Bound states of a waveguide link with two leads

· · · ← A → ·
· · · · B · ·
· C · D E F ·
G H I J K L M
N · O P · · ·

The lettered columns are 3, 2, 2, 2, 3, 3 and 2 wide, and the rows, from the top, 3, 3, 3, 2 and 3 high. Each arrow continues its row or column to infinity. With hard walls, bound the eigenvalues λₙ of −∇² below the continuum.

Bounds are rounded outwards (lower ones down, upper ones up). Gaps and binding energies come from the printed numbers.

The leads are 3 wide, so the continuum's edge is π²/9 = 1.096623. Cutting off the leads and separating these pieces, with Neumann conditions on all sides that aren't entirely wall, can only lower any level that lies below the edge:

piece | size | hard on | levels/π²
A | 3×3 | top | 0 + (1/6)² = 1/36; too high: (1/3)² + (1/6)² = 5/36
B | 3×3 | left, right | too high: (1/3)² + 0 = 1/9
C | 2×3 | left, right, top | too high: (1/2)² + (1/6)² = 5/18
DEF | 8×3 | left, right | (1/8)² + 0 = 1/64; (1/4)² + 0 = 1/16; too high: (1/8)² + (1/3)² = 73/576
G | 3×2 | left, top | (1/6)² + (1/4)² = 13/144; too high: (1/2)² + (1/4)² = 5/16
HIJ | 6×2 | no side | 0 + 0 = 0; (1/6)² + 0 = 1/36; too high: (1/3)² + 0 = 1/9
KLM | 8×2 | right, bottom | (1/16)² + (1/4)² = 17/256; (3/16)² + (1/4)² = 25/256; too high: (5/16)² + (1/4)² = 41/256
N | 3×3 | left, right, bottom | too high: (1/3)² + (1/6)² = 5/36
OP | 4×3 | left, right, bottom | (1/4)² + (1/6)² = 13/144; too high: (1/2)² + (1/6)² = 5/18

With nine values below 1/9, at most nine levels lie there. Hard walls around DEFJKL (8×5, with 89/1600 and 41/400) prove at least two.

Cut each lead off. A hard wall at the cut raises the levels. A Robin wall with the coefficient κ = √(t − ε), where t is that lead's threshold, can only lower any level that lies below the energy ε. With ε at the edge, finite elements (Lehmann–Goerisch from below, Ritz from above) bracket the count:

lead kept, in widths | Robin levels ≥ | hard levels ≤ | count | time
0 | 0.4714, 0.6854, 0.8353, 1.024, 1.283 | 0.4720, 0.8353, 1.021, 1.213 | 3 to 4 | 0.4 s
1/2 | 0.4717, 0.8339, 0.8432, 1.025, 1.275 | 0.4719, 0.8352, 0.9433, 1.031, 1.301 | 4 | 0.6 s
3/2 | 0.4718, 0.8349, 0.8797, 1.025, 1.160 | 0.4719, 0.8351, 0.8858, 1.027, 1.280 | 4 | 0.6 s

Putting ε at each level gives the lower bounds below, and trial tails that decay at the rate κ give the upper ones. Binding is the edge minus the upper bound.

n | κ | lower | upper | binding/edge | gap/binding
1 | 0.7903 | 0.471811 | 0.471815 | 57.0% | 0.00064%
2 | 0.5113 | 0.835026 | 0.835045 | 23.9% | 0.0073%
3 | 0.4624 | 0.882648 | 0.882676 | 19.5% | 0.013%
4 | 0.2656 | 1.02603 | 1.02605 | 6.44% | 0.028%

So exactly four levels lie below the edge. The maps give the trial probabilities in percent (uncertified), with the sign of ψ, or ± where both signs matter.

n = 1, with under 1% in the leads:
 ·  ·  ·  · <1  ·  ·
 ·  ·  ·  ·  2  ·  ·
 · <1  ·  7 49 14  ·
<1 <1 <1  5 16  6 <1
<1  · <1  1  ·  ·  ·

n = 2, with under 1% in the leads:
  ·   ·   ·   ·  <1   ·   ·
  ·   ·   ·   ·  <1   ·   ·
  ·  <1   ·  +6  ±6 −13   ·
 <1  <1 +11 +24  ±4  −6  <1
 <1   · +14 +16   ·   ·   ·

n = 3, with 22% in the leads:
  ·   ·   ·   · +59   ·   ·
  ·   ·   ·   · +16   ·   ·
  ·  <1   ·  <1  ±1  −1   ·
 <1  <1  <1  <1  <1  −1  <1
 <1   ·  <1  <1   ·   ·   ·

n = 4, with 1% in the leads:
  ·   ·   ·   ·  +1   ·   ·
  ·   ·   ·   ·  −2   ·   ·
  ·  <1   ·  −8 ±19 +21   ·
 <1  <1  +6  ±4  ±3 +14  <1
 <1   · +11 +10   ·   ·   ·